Necessary and sufficient conditions for the finite-range well r⁶(1 − r³) to bind

In the continuum in three dimensions, H = −∇² − g v(r) (ħ = 1, mass ½), with v(r) = r⁶(1 − r³) for r < 1 and v = 0 beyond. For angular momenta ℓ = 0, 1, 2, 5, 6, 7 and 8, bound the coupling at which the first bound state appears.

Bounds and their coefficients are rounded outwards (lower bounds down, sufficient couplings up). The table of lower bounds and the errors come from the printed numbers.

With t = ln r and λ = ℓ + ½, a sector binds exactly when some w(t), which stands for √r times the radial function, has ∫(w′² + λ²w²) dt < g∫q w² dt, where q = r²v. Hölder's inequality and the sharp Sobolev inequality on the line then require g^p I(p) ≥ C(2λ)^(2p−1), with I(p) = ∫q^p dt and C = p^p Γ(p)²/((p − 1)^(p−1) Γ(2p)) (Glaser–Martin–Grosse–Thirring). p = 1 is Bargmann's condition.

I(1) = ∫₀¹ [r⁷ − r¹⁰] dr = 1/8 − 1/11 = 3/88 ≈ 0.0340909, so g ≥ 176λ/3
I(5/4) ≈ 0.0175147, so g ≥ 65.560λ^(6/5)
I(3/2) ≈ 0.00923521, so g ≥ 58.016λ^(4/3)
I(2) = ∫₀¹ [r¹⁵ − 2r¹⁸ + r²¹] dr = 1/16 − 2/19 + 1/22 = 9/3344 ≈ 0.00269139, so g ≥ 44.515λ^(3/2)
I(3) = ∫₀¹ [r²³ − 3r²⁶ + 3r²⁹ − r³²] dr = 1/24 − 1/9 + 1/10 − 1/33 = 1/3960 ≈ 0.000252525, so g ≥ 30.549λ^(5/3)
I(4) = ∫₀¹ [r³¹ − 4r³⁴ + 6r³⁷ − 4r⁴⁰ + r⁴³] dr = 1/32 − 4/35 + 3/19 − 4/41 + 1/44 = 243/9597280 ≈ 0.0000253197, so g ≥ 24.189λ^(7/4)
I(6) = ∫₀¹ [r⁴⁷ − 6r⁵⁰ + 15r⁵³ − 20r⁵⁶ + 15r⁵⁹ − 6r⁶² + r⁶⁵] dr = 1/48 − 2/17 + 5/18 − 20/57 + 1/4 − 2/21 + 1/66 = 1/3581424 ≈ 2.79219×10⁻⁷, so g ≥ 18.454λ^(11/6)
p → ∞ is Hardy's bound. q peaks at r ≈ 0.899, where dq/dr = 8r⁷ − 11r¹⁰ vanishes, and q ≤ 0.11666 gives g ≥ 8.5719λ².

The resulting lower bounds on g are:
ℓ | p = 1 | 5/4 | 3/2 | 2 | 3 | 4 | 6 | ∞
0 | 29.3 | 28.5 | 23.0 | 15.7 | 9.62 | 7.19 | 5.17 | 2.14
1 | 88.0 | 106.6 | 99.6 | 81.7 | 60.0 | 49.1 | 38.8 | 19.2
2 | 146 | 196.8 | 196.8 | 175 | 140 | 120 | 99.0 | 53.5
5 | 322 | 507 | 563 | 574 | 523 | 477 | 420 | 259
6 | 381 | 619 | 703 | 737 | 691 | 640 | 570 | 362
7 | 440 | 735 | 851 | 914 | 877 | 822 | 741 | 482
8 | 498 | 854 | 1006 | 1103 | 1081 | 1023 | 933 | 619

Martin's s-wave condition is g² ∫v dr ∫r²v dr ≥ 1. Here ∫v dr = 1/7 − 1/10 = 3/70 ≈ 0.0428571 and ∫r²v dr = 1/9 − 1/12 = 1/36 ≈ 0.0277778, so g ≥ 28.9.

Any trial w gives a sufficient coupling, the left side's integral over the right's. Calogero's has a kink at r = R, and the Sobolev optimizers are smooth.
ℓ = 0: √min(r/R, R/r) with R = 0.84 gives 1/0.030580, or 32.71. √sech(ln(r/0.81)) gives (3π/8)/0.0337057, or 35.0.
ℓ = 1: min(r/R, R/r)^(3/2) with R = 0.85 gives 3/0.025298, or 118.6. √sech(3 ln(r/0.82)) gives (9π/8)/0.0314386, or 112.5.
ℓ = 2: min(r/R, R/r)^(5/2) with R = 0.86 gives 5/0.021507, or 233. √sech(5 ln(r/0.83)) gives (15π/8)/0.0285890, or 206.1.
ℓ = 5: min(r/R, R/r)^(11/2) with R = 0.86 gives 11/0.014692, or 749. sech(11 ln(r/0.85)/2) gives (44/3)/0.0244190, or 600.7.
ℓ = 6: min(r/R, R/r)^(13/2) with R = 0.87 gives 13/0.013278, or 980. sech(13 ln(r/0.85)/2) gives (52/3)/0.0226838, or 764.2.
ℓ = 7: min(r/R, R/r)^(15/2) with R = 0.87 gives 15/0.012079, or 1242. sech(15 ln(r/0.86)/2) gives 20/0.0211167, or 947.2.
ℓ = 8: min(r/R, R/r)^(17/2) with R = 0.88 gives 17/0.011068, or 1536. sech(17 ln(r/0.86)/2) gives (68/3)/0.0197212, or 1150.

A validated node count gives the true thresholds, and relative errors are measured from the middle of its interval. The table has them for the better upper bound and for the best finite p above. Its last columns share out the latter's loss, unless that is negligible, between the two inequalities, in the true state (uncertified).
ℓ | between | upper bound's error | p | its error | Hölder's share | Sobolev's
0 | 31.70 and 31.71 | 3.2% | 1 | 7.6% | 61% | 39%
1 | 109.00 and 109.01 | 3.2% | 5/4 | 2.2% | 89% | 11%
2 | 204.29 and 204.30 | 0.88% | 5/4 | 3.7% | 77% | 23%
5 | 594.75 and 594.76 | 1.0% | 2 | 3.5% | 82% | 18%
6 | 759.22 and 759.23 | 0.66% | 2 | 2.9% | 83% | 17%
7 | 940.70 and 940.71 | 0.69% | 2 | 2.8% | 82% | 18%
8 | 1139.1 and 1139.2 | 0.95% | 2 | 3.2% | 79% | 21%